An electron and a repulsive charge in a hard sphere with a tetrahedral field

In atomic units and without spin, H = ½p² + 1/r + 0.1(x²z − y²z) in the continuum ball r < 3, with ψ = 0 at its wall. Enclose E, the lowest level with L_z ≡ 1 mod 2 and even parity in y. Levels are counted within that sector.

Bounds are rounded outwards (lower ones and floors down, upper ones up). Gaps come from the printed numbers.

Split off U = 0.1(x²z − y²z), which is at least −1.0395 in the ball. The rest separates, and local energies bound its first levels:
level | orbital (m) | at least | with U = −1.0395
1 | 2p (1) | 1.720 | 0.680
2 | 3d (1) | 2.382 | 1.342
3 | 4f (1) | 3.214 | 2.174
4 | 4f (3) | 3.214 | 2.174
5 | 3p (1) | 4.083 | 3.043

Try f = r(3 − r)Y(1, 1), where Y(ℓ, m) are normalized spherical harmonics with Condon–Shortley signs, taken real and going as cos mφ.
  (x²z − y²z)Y(1, 1) = r³[(2√5/35)Y(2, 1) + (√210/105)Y(4, 3) − (√30/105)Y(4, 1)], and ⟨r³⟩ = 63/8.
With ⟨½p²⟩ = 7/6 and ⟨1/r⟩ = 7/12, E ≤ 7/6 + 7/12 ≤ 1.750, and the variance is 0.3851. Temple's bound E ≥ ⟨H⟩ − variance/(ρ − ⟨H⟩) needs a floor ρ under level 2 but above ⟨H⟩, and 1.342 is too low.

To raise it, replace U by sU − 1.0395(1 − s), so that every level rises with s. A floor ρ for one level then stays valid at larger s. There, each negative root of (H − ρ)v = μ(H − ρ)²v in a basis gives a floor ρ + 1/μ for one of the levels below (Lehmann). With 308 polynomials, and each s chosen beforehand from their Ritz values:
s | floor used | new floors, from level 1 | seconds, given the matrices
0.8 | 3.043 for level 5 | 1.497, 2.167, 2.995, 3.012 | 0.1
1 | 2.995 for level 3 | 1.697, 2.371 | 0.03
With ρ = 2.371 as the floor for level 2, the single function f gives E ≥ 1.7500 − 0.3851/0.621 ≥ 1.12. Two orthogonal functions, each normalized, do better:
function | row of H | row of H² | coefficient
r(3 − r)Y(1, 1) | 1.7500, 0.1076 | 3.4476, 1.8078 | 10
r(3 − r)(r − 15/8)Y(1, 1) | 0.1076, 4.3833 | 1.8078, 25.6521 | −1
That mixture has ⟨H⟩ ≈ 177.2313/101 ≈ 1.7548, ⟨H²⟩ ≈ 334.2561/101 ≈ 3.3095 and variance 0.230, so 1.38 ≤ E ≤ 1.76.

Lehmann's lower bound is Temple's for the best mixture. Here it and Ritz's upper bound use polynomials in r, x, y and z that vanish at the wall, and Δ ≈ 0.675 is the distance to level 2.
degree | functions | Lehmann from 2.371 | Ritz | gap/Δ | seconds, given the matrices
2 | 1 | 1.12 | 1.76 | 0.95 | 0.003
3 | 3 | 1.38 | 1.73 | 0.52 | 0.003
4 | 7 | 1.672 | 1.705 | 0.049 | 0.003
5 | 13 | 1.682 | 1.699 | 0.025 | 0.003
6 | 22 | 1.69674 | 1.69734 | 8.9e-4 | 0.004
8 | 50 | 1.697190 | 1.697267 | 1.1e-4 | 0.005
10 | 95 | 1.69726233 | 1.69726277 | 6.5e-7 | 0.008
The first floor, 1.342, is below E itself.

The best function has ⟨x²z − y²z⟩ ≈ −0.466 (f has 0), and its largest weights are 0.9737 on Y(1, 1), 0.0234 on Y(2, 1), 0.0023 on Y(4, 3), 3.3e-4 on Y(4, 1) and 1.2e-4 on Y(3, 3) (uncertified).

Scaling the applied field:
factor | steps in s | level 2's floor before | after | lower | upper
0.1 | 1 | 2.278 | 2.382 | 1.72028 | 1.72029
0.3 | 1 | 2.070 | 2.381 | 1.71842 | 1.71843
0.7 | 1 | 1.654 | 2.377 | 1.70913 | 1.70914
1 | 2 | 1.342 | 2.371 | 1.69726 | 1.69727
1.3 | 2 | 1.030 | 2.364 | 1.68117 | 1.68118